Which operators carry a lower bound: the π electrons of acrylamide with the three bonds at C3 in one plane

Acrylamide (C₃H₅NO, SMILES C=CC(N)=O, with its heavy atoms numbered from the left), with the three bonds at C3 in one plane. Bond lengths in Å: C1–C2 1.32; C3–O 1.21. We keep 6 electrons in 5 atom-centred combinations of RHF/6-31G* orbitals, and freeze the other 32. They are 1 = p(C1), 2 = p(C2), 3 = p(C3), 4 = p(N), 5 = p(O).

Let a_p and b_p remove an up and a down electron from orbital p, and E_pq = a_p†a_q + b_p†b_q. Then H = Σ h_pq E_pq + ½ Σ (pq|rs) (E_pq E_rs − δ_qr E_ps) is defined by these rounded integrals, with h_pq = h_qp and (pq|rs) = (qp|rs) = (rs|pq). Any others are set to zero. That can drop small repulsion integrals, apart from their mean field, which we add to h. With that and the rounding, this H is only a model of the active space. Energies are in millihartree.
h11 = −1342, h22 = −1610, h33 = −1925, h44 = −1903, h55 = −1950, h12 = −144, h13 = 8, h14 = 1, h15 = −7, h23 = −103, h24 = 2, h25 = 12, h34 = −116, h35 = −159, h45 = 4
(11|11) = 611, (11|22) = 338, (11|33) = 204, (11|44) = 143, (11|55) = 180, (22|22) = 623, (22|33) = 311, (22|44) = 209, (22|55) = 212, (33|33) = 661, (33|44) = 339, (33|55) = 382, (44|44) = 674, (44|55) = 227, (55|55) = 803
(12|12) = 7, (23|23) = 4, (34|34) = 5, (35|35) = 7
(11|12) = −11, (11|14) = 3, (11|23) = −2, (11|25) = 2, (11|34) = −3, (22|12) = −12, (22|23) = −5, (22|25) = 5, (22|34) = −3, (22|35) = −4, (33|12) = −3, (33|23) = −9, (33|34) = −10, (33|35) = −6, (44|12) = −2, (44|14) = 3, (44|23) = −3, (44|24) = 2, (44|34) = −4, (44|35) = −6, (44|45) = 10, (55|23) = −6, (55|25) = 3, (55|34) = −10, (55|35) = −9, (55|45) = 8

E₀ is the lowest energy of this finite-basis H for 6 electrons with total spin 0. ⟨H⟩ is linear in the moments γ_pq = ⟨E_pq⟩ and Γ(pq|rs) = ⟨E_pq E_rs⟩ − δ_qr γ_ps, the spin-free one- and two-electron reduced density matrices (RDMs). As H is real, we can take the state to be real, with γ_pq = γ_qp and Γ(pq|rs) = Γ(rs|pq) = Γ(qp|sr). Minimizing ⟨H⟩ over all values of the moments that meet a chosen set of necessary conditions is a semidefinite program, and gives a lower bound (the variational 2-RDM method, or bootstrap).

Our operators are the excitations E_pq, the triplet excitations M_pq = √6 b_p†a_q, the singlet pairs S_pq = b_q a_p + b_p a_q, the triplet pairs T_pq = √6 a_q a_p, the hole pairs S† and T†, and c_p = √2 a_p and c†. The square roots only clear fractions. Averaging a state over all directions of its spin leaves γ and Γ unchanged, so we always do so, for trial states too. Then γ and Γ determine the averages of our operators' products. Normal ordering gives
⟨M_pq†M_rs⟩ = 3δ_pr γ_qs − Γ(qp|rs) − 2Γ(qs|rp)
⟨S_pq†S_rs⟩ = Γ(pr|qs) + Γ(ps|qr)
⟨T_pq†T_rs⟩ = Γ(pr|qs) − Γ(ps|qr)
For holes, add 2δ_pq w_rs + 2δ_rs w_pq − δ_ps w_rq − δ_rq w_ps to each Γ(pq|rs), where w = δ − γ.

The N-representability conditions that we impose are:
- Sum rules, two for the number of electrons and one for the total spin: Σ γ_pp = 6, Σ_r Γ(pq|rr) = 5γ_pq and Σ_r Γ(pr|rq) = −γ_pq.
- Box bounds: 0 ≤ γ_pp ≤ 2, 0 ≤ Γ(pp|qq) ≤ 4, and any other γ is within ±1 and Γ within ±2.
- ⟨A†A⟩ ≥ 0 for each single operator A above.
- The square O†O has ⟨O†O⟩ ≥ 0 for every real combination O of the operators in a chosen basis, so that their moment matrix ⟨A†B⟩ is positive semidefinite. It has a block for each type of operator, and the constant 1 counts as type E. Complete blocks give the P (S, T), Q (S†, T†) and G (E, M) conditions.

This H is small enough to diagonalize, so we do that first. To make a trial state, we take the main kets of the exact lowest state, and optimize and round their amplitudes. This trial state, which we don't normalize, gives an upper bound. In its kets, pq creates the singlet pair a_p†b_q† + a_q†b_p†, and pp creates a_p†b_p†.
ψ = 200|12 44 55⟩ + 155|22 44 55⟩ + 152|12 35 44⟩ + 112|11 44 55⟩ + 112|22 35 44⟩ + 97|11 35 44⟩ + 86|12 34 55⟩ + 65|22 34 55⟩ − 64|12 33 45⟩ + 57|12 33 44⟩ + 55|13 44 55⟩ + 54|11 34 55⟩ + 44|23 44 55⟩ − 43|11 33 45⟩ − 42|22 33 45⟩ − 41|15 33 44⟩ + 38|22 33 44⟩ + 37|11 33 44⟩ − 28|25 33 44⟩ − 23|15 22 44⟩ + 22|12 33 55⟩ − 22|14 33 55⟩ − 18|14 22 55⟩ − 16|24 33 55⟩ + 15|11 25 44⟩ + 15|22 33 55⟩ + 13|11 33 55⟩ + 12|11 24 55⟩ + 11|13 22 45⟩ − 11|15 23 44⟩ − 8|11 23 45⟩ − 7|13 22 44⟩ − 7|14 23 55⟩ + 7|33 44 55⟩ + 4|11 23 44⟩ − 4|13 22 55⟩ + 3|11 24 35⟩ − 3|14 22 35⟩
Its energy is U ≈ −7101.261, and its correlation energy, counted from the determinant of its most occupied natural orbitals, is 47. The orbitals hold 0.93, 1.03, 0.78, 1.79 and 1.46 electrons, each rounded separately. By the gap we mean U minus the lower bound, and by a gain or loss a rise or fall of the lower bound. We also use E₀ to judge our progress and decide when to stop.

We start with all 111 operators in the basis. The bound is then −7102.446, and the gap is 1.185. Adding the T1 and T2 conditions as well, ⟨O†O + OO†⟩ ≥ 0 for every cubic O, would leave 0.207. The question is which of our operators the bound needs, if we let the gap grow to a limit of about 11. Choices are made before rounding, and ties or very near ties are broken arbitrarily. Gains, losses and computed bounds follow from the rounded gaps, so a very small gain or loss shows as zero. Moments, matrix entries, weights and other diagnostics are each rounded from unrounded values, so they can disagree in the last digits, or show as zero when small. Numbers are computed in floating point unless they are called proved. Proved bounds are rounded outwards, and the windows between them come from the printed numbers, as do percentages. By the minimizer we mean the optimal moments, taken near their analytic centre if they aren't unique.

Leaving aside the smallest blocks:
block | operators | gap without it | gap with no other block
E | 26 | 15.72 | 55.5
M | 25 | 1.869 | 113.4
S | 15 | 1.703 | 773
S† | 15 | 4.30 | 668
T | 10 | 1.185 | 984
T† | 10 | 1.320 | 803

The dual solution is a certificate: it writes ⟨H⟩ as the bound plus nonnegative terms, such as weighted squares. A term's slack is its value in ψ, so the slacks add up to the gap and show where the bound, or ψ, falls short. In a tight certificate, an operator's square can therefore have a large weight only if the operator nearly annihilates ψ. A certificate's split into squares isn't unique, so squares that we quote in different places can come from different splits.

These are some of the certificate's main squares:
weight | operator | slack
343 | E11 + 0.37 E22 + 0.23 E21 − 1.36 + … | 0.17
135 | E22 − 0.34 E21 + 0.29 E12 − 0.91 + … | 0.13
90 | E33 + 0.59 E53 + 0.52 E43 − 0.99 + … | 0.11
26 | S35 − 0.98 S33 + 0.74 S34 − 0.5 S55 + … | 0.14
25 | M11 + 0.82 M21 − 0.43 M12 + 0.39 M53 + … | 0.10
The sum E11 + E22 counts the electrons in p(C1) and p(C2) together, and that number fluctuates much less than its parts: its variance is 0.055 in ψ, against 0.33 for E22 alone.
The operator E22 − 1.1 E21 takes an electron from the antibonding combination of p(C2) and p(C1), φ2 − 1.1φ1 (where φ_p is orbital p), which holds only 0.09 electrons. So its square averages to only 0.28 in ψ, against 1.4 for E22 alone.
To see why S35 and S55 go together, note that S35|12 35 44⟩ = S55|12 44 55⟩ and S35|15 23 44⟩ = −0.5 S55|12 44 55⟩. In ψ, |12 35 44⟩, |15 23 44⟩ and |12 44 55⟩ have amplitudes 152, −11 and 200, so they cancel in S35 − 0.79 S55. Its square averages to 0.31 in ψ, against 1.0 for S35 alone.

We first remove the whole of blocks T, c and c†, which leaves a gap of 1.185. We then try removing each operator in turn, and drop E44, M44, S11, S14†, T25† and T45†, which add little. That leaves a gap of 1.212. From here we remove one operator at a time. Removing an operator is like adding an infinite ε to its diagonal entry in the moment matrix. As ε grows, the bound falls at the rate Z, the operator's diagonal entry in the certificate's Gram matrix. But Z shrinks as other operators take over, at first over the range r = −Z/(dZ/dε). So Zr is a rough guide to the loss. It is usually too low, and far too low if the others can't take over fully. One extra solve gives Z and r for every operator, from the interior-point solver's Hessian on the central path at a barrier weight of gap/200. The first time, we try every removal by solving again. After that we try the four with the least Zr, five at random, and those that lost least when last tried. We take the one that loses least, and the tables show it with a random sample of the others that we tried.

Next we remove these, with the gap after each: M55 → 1.226; S34† → 1.239; S15† → 1.253; S11† → 1.264; T24† → 1.281; T14† → 1.298; S25† → 1.313.

With 78 operators left, the gap is 1.313. We try 15 removals, and show 6.
operator | Z | r | Zr | loss
E45 | 58 | 0.0032 | 0.19 | 0.169
M14 | 0.29 | 0.14 | 0.041 | 0.070
M23 | 0.40 | 0.048 | 0.019 | 0.023
M34 | 3.3 | 0.025 | 0.083 | 0.130
S15 | 0.48 | 0.069 | 0.033 | 0.050
S13† | 0.35 | 0.048 | 0.017 | 0.035
We remove M23, which moves an electron from p(C3) to p(C2) and flips its spin.

With 77 operators left, the gap is 1.336. We try 10 removals, and show 7.
operator | Z | r | Zr | loss
M41 | 2.4 | 0.0088 | 0.021 | 0.040
S14 | 0.20 | 0.092 | 0.018 | 0.028
S25 | 0.79 | 0.029 | 0.023 | 0.035
S13† | 0.33 | 0.050 | 0.017 | 0.032
S23† | 4.1 | 0.018 | 0.074 | 0.090
S24† | 5.1 | 0.0031 | 0.016 | 0.045
T12† | 7.7 | 0.0015 | 0.012 | 0.047
We remove S14, which takes a singlet pair from p(C1) and p(N).

Next we remove these, with the gap after each: S13 → 1.377; S15 → 1.397; S13† → 1.418.

With 73 operators left, the gap is 1.418. We try 12 removals, and show 8.
operator | Z | r | Zr | loss
E15 | 0.78 | 0.046 | 0.036 | 0.095
E22 | 179 | 0.0029 | 0.52 | 2.17
E25 | 2.9 | 0.041 | 0.12 | 0.301
S44 | 1.1 | 0.13 | 0.14 | 0.228
S24† | 4.3 | 0.0041 | 0.018 | 0.043
S45† | 16 | 0.0023 | 0.037 | 0.064
T12† | 14 | 0.0018 | 0.025 | 0.039
T13† | 1.1 | 0.030 | 0.033 | 0.048
We remove T12†, which puts a triplet pair into p(C1) and p(C2).
The new minimizer has Γ(15|23) = −0.012 (−0.028 in ψ; coefficient 0 in ⟨H⟩) and γ33 = 0.789 (0.783 in ψ). For A = T35†, B = T12†, C = T15† and D = T23†,
⟨A†A⟩ = 6 − 3γ33 − 3γ55 + Γ(33|55) − Γ(35|53) = 0.020
⟨A†B⟩ = Γ(13|25) − Γ(15|23) = 0.0375, ⟨B†B⟩ = 6 − 3γ11 − 3γ22 + Γ(11|22) − Γ(12|21) = 0.149
⟨A†C⟩ = −3γ13 + Γ(13|55) − Γ(15|53) = 0.112, ⟨B†C⟩ = −3γ25 + Γ(11|25) − Γ(12|51) = 0.326, ⟨C†C⟩ = 6 − 3γ11 − 3γ55 + Γ(11|55) − Γ(15|51) = 0.76
⟨A†D⟩ = 3γ25 + Γ(23|35) − Γ(25|33) = 0.166, ⟨B†D⟩ = 3γ13 + Γ(12|23) − Γ(13|22) = 0.454, ⟨C†D⟩ = Γ(12|53) − Γ(13|52) = 0.97, ⟨D†D⟩ = 6 − 3γ22 − 3γ33 + Γ(22|33) − Γ(23|32) = 1.59
So O = A + 0.9B − 0.3C − 0.2D has ⟨O†O⟩ = −0.016, against 0.0049 in ψ.

Next we remove these, with the gap after each: E14 → 1.489; M14 → 1.520.

With 70 operators left, the gap is 1.520. We try 11 removals, and show 8.
operator | Z | r | Zr | loss
E15 | 0.36 | 0.072 | 0.026 | 0.070
E34 | 8.9 | 0.017 | 0.15 | 0.208
E35 | 18 | 0.027 | 0.49 | 0.559
E51 | 1.3 | 0.021 | 0.027 | 0.071
M32 | 1.2 | 0.029 | 0.035 | 0.053
M41 | 2.5 | 0.010 | 0.025 | 0.047
S22 | 25 | 0.013 | 0.33 | 0.661
S33† | 6.3 | 0.0036 | 0.023 | 0.077
We remove M41, which moves an electron from p(C1) to p(N) and flips its spin. That makes E55 matter more: its loss rises from 0.364 to 0.505.
The new minimizer has Γ(11|14) = −0.064 (−0.054 in ψ; coefficient 6 in ⟨H⟩, counting every term with this moment) and Γ(12|41) = −0.147 (−0.136 in ψ; coefficient 0 in ⟨H⟩). For A = M21, B = M41, C = M11 and D = M43,
⟨A†A⟩ = 3γ11 − 2Γ(11|22) − Γ(12|21) = 0.8040
⟨A†B⟩ = −2Γ(11|24) − Γ(12|41) = 0.0816, ⟨B†B⟩ = 3γ11 − 2Γ(11|44) − Γ(14|41) = 0.289
⟨A†C⟩ = −3Γ(11|12) = −1.1784, ⟨B†C⟩ = −3Γ(11|14) = 0.1931, ⟨C†C⟩ = 3γ11 − 3Γ(11|11) = 2.066
⟨A†D⟩ = −Γ(12|43) − 2Γ(13|42) = −0.023, ⟨B†D⟩ = 3γ13 − 2Γ(13|44) − Γ(14|43) = 0.030, ⟨C†D⟩ = −Γ(11|34) − 2Γ(13|41) = 0.028, ⟨D†D⟩ = 3γ33 − 2Γ(33|44) − Γ(34|43) = 0.24
So O = A − 0.7B + 0.63C + 0.1D has ⟨O†O⟩ = −0.0066, against 0.0055 in ψ.

Next we remove these, with the gap after each: M32 → 1.613; S24† → 1.673.

With 67 operators left, the gap is 1.673. We try 10 removals, and show 8.
operator | Z | r | Zr | loss
E13 | 3.5 | 0.069 | 0.24 | 0.931
E41 | 4.6 | 0.0086 | 0.040 | 0.076
E51 | 0.79 | 0.027 | 0.021 | 0.065
M15 | 0.24 | 0.15 | 0.036 | 0.104
S24 | 0.52 | 0.20 | 0.10 | 0.174
S25 | 0.75 | 0.052 | 0.039 | 0.066
S12† | 5.0 | 0.023 | 0.12 | 0.070
S33† | 9.2 | 0.0054 | 0.050 | 0.067
We remove E51, which moves an electron from p(C1) to p(O).

Next we remove these, with the gap after each: S25 → 1.780; S12† → 1.829.

With 64 operators left, the gap is 1.829. We try 10 removals, and show 5.
operator | Z | r | Zr | loss
E41 | 3.5 | 0.010 | 0.035 | 0.079
E42 | 12 | 0.025 | 0.30 | 1.21
M33 | 15 | 0.0074 | 0.11 | 0.531
S34 | 20 | 0.027 | 0.54 | 0.897
S22† | 0.054 | 0.39 | 0.021 | 0.026
We remove S22†, which puts a singlet pair into p(C2).
The new minimizer has γ33 = 0.790 (0.783 in ψ). For A = S35†, B = S33†, C = S23† and D = S22†,
⟨A†A⟩ = 2 − γ33 − γ55 + Γ(33|55) + Γ(35|53) = 0.7985
⟨A†B⟩ = −2γ35 + 2Γ(33|35) = −1.00784, ⟨B†B⟩ = 4 − 4γ33 + 2Γ(33|33) = 1.2912
⟨A†C⟩ = −γ25 + Γ(23|35) + Γ(25|33) = 0.1569, ⟨B†C⟩ = −2γ23 + 2Γ(23|33) = −0.3058, ⟨C†C⟩ = 2 − γ22 − γ33 + Γ(22|33) + Γ(23|32) = 0.653
⟨A†D⟩ = 2Γ(23|25) = 0.008, ⟨B†D⟩ = 2Γ(23|23) = −0.003, ⟨C†D⟩ = −2γ23 + 2Γ(22|23) = −0.269, ⟨D†D⟩ = 4 − 4γ22 + 2Γ(22|22) = 0.58
So O = A + 0.82B + 0.17C + 0.07D has ⟨O†O⟩ = −0.0020, against 0.0033 in ψ.

Next we remove these, with the gap after each: T13† → 1.921; E41 → 1.956.

With 61 operators left, the gap is 1.956. We try 9 removals, and show 6.
operator | Z | r | Zr | loss
E54 | 12 | 0.013 | 0.16 | 0.409
M24 | 0.059 | 1.0 | 0.059 | 0.109
M33 | 15 | 0.0066 | 0.10 | 0.539
M51 | 0.35 | 0.060 | 0.021 | 0.038
S34 | 21 | 0.030 | 0.63 | 1.19
T34† | 14 | 0.0044 | 0.062 | 0.065
We remove M51, which moves an electron from p(C1) to p(O) and flips its spin. That makes E55 matter more: its loss rises from 4.29 to 6.32.

With 60 operators left, the gap is 1.994. We try 11 removals, and show 8.
operator | Z | r | Zr | loss
E32 | 14 | 0.12 | 1.7 | 9.65
E43 | 55 | 0.0087 | 0.48 | 0.930
M21 | 38 | 0.094 | 3.6 | 20.35
M24 | 0.061 | 1.0 | 0.061 | 0.135
S45† | 24 | 0.0036 | 0.086 | 0.171
T15† | 0.10 | 0.25 | 0.025 | 0.143
T23† | 0.65 | 0.20 | 0.13 | 0.102
T34† | 14 | 0.0046 | 0.064 | 0.062
We remove T34†, which puts a triplet pair into p(C3) and p(N).
The new minimizer has γ33 = 0.791 (0.783 in ψ). For A = T35†, B = T34† and C = T23†,
⟨A†A⟩ = 6 − 3γ33 − 3γ55 + Γ(33|55) − Γ(35|53) = 0.0183
⟨A†B⟩ = −3γ45 + Γ(33|45) − Γ(34|53) = 0.0133, ⟨B†B⟩ = 6 − 3γ33 − 3γ44 + Γ(33|44) − Γ(34|43) = 0.0174
⟨A†C⟩ = 3γ25 + Γ(23|35) − Γ(25|33) = 0.168, ⟨B†C⟩ = 3γ24 + Γ(23|34) − Γ(24|33) = 0.159, ⟨C†C⟩ = 6 − 3γ22 − 3γ33 + Γ(22|33) − Γ(23|32) = 1.58
So O = A + 0.9B − 0.2C has ⟨O†O⟩ = −0.0049, against 0.0038 in ψ.

With 59 operators left, the gap is 2.056. We try 14 removals, and show 8.
operator | Z | r | Zr | loss
1 | 899 | 0.00070 | 0.63 | 4.76
M43 | 8.7 | 0.018 | 0.16 | 0.429
M52 | 0.92 | 0.12 | 0.11 | 0.342
M53 | 21 | 0.011 | 0.23 | 0.454
S23 | 2.6 | 0.16 | 0.42 | 0.708
S23† | 1.1 | 0.18 | 0.20 | 0.152
T15† | 0.11 | 0.27 | 0.030 | 0.112
T23† | 0.15 | 0.29 | 0.044 | 0.040
We remove T23†, which puts a triplet pair into p(C2) and p(C3).
The new minimizer has γ33 = 0.792 (0.783 in ψ). For A = T35† and B = T23†,
⟨A†A⟩ = 6 − 3γ33 − 3γ55 + Γ(33|55) − Γ(35|53) = 0.0150
⟨A†B⟩ = 3γ25 + Γ(23|35) − Γ(25|33) = 0.169, ⟨B†B⟩ = 6 − 3γ22 − 3γ33 + Γ(22|33) − Γ(23|32) = 1.58
So O = A − 0.1B has ⟨O†O⟩ = −0.0030, against 0.0028 in ψ.

With 58 operators left, the gap is 2.096. We try 16 removals, and show 8.
operator | Z | r | Zr | loss
E21 | 30 | 0.11 | 3.3 | 6.01
M22 | 15 | 0.016 | 0.24 | 0.387
M34 | 4.8 | 0.070 | 0.34 | 0.442
S12 | 6.3 | 0.033 | 0.21 | 0.461
S44† | 132 | 0.041 | 5.4 | 2.47
S45† | 24 | 0.0047 | 0.11 | 0.212
T15† | 0.15 | 0.70 | 0.11 | 0.086
T35† | 7.3 | 0.015 | 0.11 | 0.086
We remove T15†, which puts a triplet pair into p(C1) and p(O).
The new minimizer has Γ(15|53) = −0.26 (−0.20 in ψ; coefficient 0 in ⟨H⟩) and γ33 = 0.792 (0.783 in ψ). For A = T35† and B = T15†,
⟨A†A⟩ = 6 − 3γ33 − 3γ55 + Γ(33|55) − Γ(35|53) = 0.015
⟨A†B⟩ = −3γ13 + Γ(13|55) − Γ(15|53) = 0.18, ⟨B†B⟩ = 6 − 3γ11 − 3γ55 + Γ(11|55) − Γ(15|51) = 0.75
So O = A − 0.2B has ⟨O†O⟩ = −0.027, against 0.0060 in ψ.

Next we remove these, with the gap after each: T35† → 2.182; S23† → 2.399.

With 55 operators left, the gap is 2.399. We try 12 removals, and show 6.
operator | Z | r | Zr | loss
1 | 785 | 0.00090 | 0.71 | 4.82
E33 | 86 | 0.012 | 1.0 | 3.29
S44 | 1.3 | 0.21 | 0.27 | 0.468
S55 | 2.9 | 0.071 | 0.21 | 0.420
S33† | 2.8 | 0.011 | 0.031 | 0.124
S45† | 10 | 0.0089 | 0.089 | 0.168
We remove S33†, which puts a singlet pair into p(C3). That makes M33 matter more: its loss rises from 0.71 to 0.98.
The new minimizer has Γ(34|34) = 0.058 (0.070 in ψ; coefficient 5 in ⟨H⟩) and Γ(44|44) = 1.571 (1.585 in ψ). For A = S44†, B = S35† and C = S33†,
⟨A†A⟩ = 4 − 4γ44 + 2Γ(44|44) = 0.014
⟨A†B⟩ = 2Γ(34|54) = −0.107, ⟨B†B⟩ = 2 − γ33 − γ55 + Γ(33|55) + Γ(35|53) = 0.799
⟨A†C⟩ = 2Γ(34|34) = 0.116, ⟨B†C⟩ = −2γ35 + 2Γ(33|35) = −1.007, ⟨C†C⟩ = 4 − 4γ33 + 2Γ(33|33) = 1.272
So O = A + 0.9B + 0.6C has ⟨O†O⟩ = −0.022, against 0.0069 in ψ.

Next we remove these, with the gap after each: S45† → 2.774; M54 → 3.04; S55 → 3.36; S45 → 3.49; S12 → 3.70; M52 → 4.03; M24 → 4.43; S24 → 4.86; S44 → 5.35; M42 → 5.77; M15 → 6.63.

With 43 operators left, the gap is 6.63. We try 10 removals, and show 7.
operator | Z | r | Zr | loss
E31 | 4.9 | 0.11 | 0.54 | 2.40
E55 | 67 | 0.024 | 1.6 | 18.50
M11 | 46 | 0.16 | 7.4 | 3.29
M25 | 0.47 | 1.3 | 0.61 | 1.01
M31 | 3.1 | 0.84 | 2.6 | 2.75
S23 | 2.0 | 0.24 | 0.48 | 0.75
S35 | 2.7 | 0.27 | 0.73 | 0.96
We remove S23, which takes a singlet pair from p(C2) and p(C3).

With 42 operators left, the gap is 7.38. We try 10 removals, and show 8.
operator | Z | r | Zr | loss
E11 | 331 | 0.078 | 26 | 161.7
E22 | 219 | 0.060 | 13 | 152.7
E52 | 23 | 0.049 | 1.1 | 5.57
M12 | 30 | 0.093 | 2.8 | 13.53
M25 | 0.45 | 1.3 | 0.59 | 0.98
S22 | 0.53 | 0.47 | 0.25 | 0.21
S34 | 1.5 | 0.18 | 0.27 | 0.21
S35 | 1.6 | 0.19 | 0.30 | 0.21
We remove S22, which takes a singlet pair from p(C2).
The new minimizer has Γ(23|23) = −0.09 (0.02 in ψ; coefficient 4 in ⟨H⟩). For A = S33, B = S34, C = S35 and D = S22,
⟨A†A⟩ = 2Γ(33|33) = 0.433
⟨A†B⟩ = 2Γ(33|34) = 0.422, ⟨B†B⟩ = Γ(33|44) + Γ(34|43) = 0.85
⟨A†C⟩ = 2Γ(33|35) = 0.522, ⟨B†C⟩ = Γ(33|45) + Γ(34|53) = 0.13, ⟨C†C⟩ = Γ(33|55) + Γ(35|53) = 1.07
⟨A†D⟩ = 2Γ(23|23) = −0.190, ⟨B†D⟩ = 2Γ(23|24) = 0.03, ⟨C†D⟩ = 2Γ(23|25) = 0.08, ⟨D†D⟩ = 2Γ(22|22) = 0.68
So O = A − 0.4B − 0.4C + 0.3D has ⟨O†O⟩ = −0.053, against 0.16 in ψ.

Next we remove these, with the gap after each: S33 → 7.59; S34 → 7.59; S35 → 7.59; M25 → 8.52.

With 37 operators left, the gap is 8.52. We try 12 removals, and show 8.
operator | Z | r | Zr | loss
E15 | 3.3 | 0.24 | 0.79 | 11.14
E24 | 2.9 | 0.23 | 0.67 | 1.24
E25 | 6.6 | 0.13 | 0.86 | 4.62
E35 | 18 | 0.21 | 3.8 | 6.29
M13 | 1.4 | 0.74 | 1.0 | 2.19
M22 | 15 | 0.071 | 1.1 | 1.97
M34 | 1.8 | 0.54 | 1.0 | 2.10
M45 | 14 | 0.091 | 1.3 | 2.60
We remove E24, which moves an electron from p(N) to p(C2).

Every removal that we try now would take the gap past our limit, so we stop. A check of all the removals shows that the cheapest, of M53, would raise it to 12.09. We end with these 36 operators, for which the bound is −7111.02 and the gap is 9.76:
Block E: all but E14, E24, E41, E44 and E51
Block M: M11, M12, M13, M21, M22, M31, M33, M34, M35, M43, M45, M53
Block S†: S35†, S44†, S55†

Losses don't add. Two operators that can stand in for each other lose more together than the sum, and two that need each other lose less. We try a random 40 of the 459 pairs that share an orbital or a block. These are the three that lose most relative to the sum, the two that lose least, and three more at random:
A | B | without A | without B | without both
E11 | E22 | 185.6 | 170.5 | 277.0
E13 | E55 | 8.31 | 39.9 | 49.2
E32 | E35 | 52.9 | 6.98 | 64.1
E35 | M35 | 6.98 | 4.48 | 24.1
E43 | M13 | 6.86 | 3.35 | 12.89
E53 | M33 | 11.92 | 6.00 | 99.8
M22 | M35 | 2.61 | 4.48 | 5.43
M53 | S55† | 2.33 | 8.24 | 21.0

The sum-of-squares certificate for the conditions that we chose, rounded to rational numbers and verified in exact arithmetic, proves E₀ ≥ −7111.03. These are some of its main squares:
weight | operator | slack
322 | E11 + 0.57 E22 − 0.17 E12 − 1.47 + … | 0.8
135 | E33 + 0.51 E43 + 0.47 E53 − 1.05 + … | 0.9
108 | E22 − 0.34 E21 − 0.28 E23 − 0.76 + … | 0.8
49 | M21 + 0.57 M11 + 0.26 M31 − 0.15 M12 + … | 0.4
38 | M12 − 0.6 M11 − 0.22 M13 + 0.1 M31 + … | 0.8
25 | M33 + 0.68 M22 + 0.63 M43 + 0.6 M53 + … | 0.4
The sum E11 + E22 counts the electrons in p(C1) and p(C2) together, and that number fluctuates much less than its parts: its variance is 0.055 in ψ, against 0.31 for E11 alone.

With the trial state, we have proved −7111.03 ≤ E₀ ≤ −7101.26, a window of 9.77, or 21% of ψ's correlation energy. Our earlier diagonalization gave E₀ ≈ −7101.47, so the lower bound is off by 9.56 and the upper by 0.21.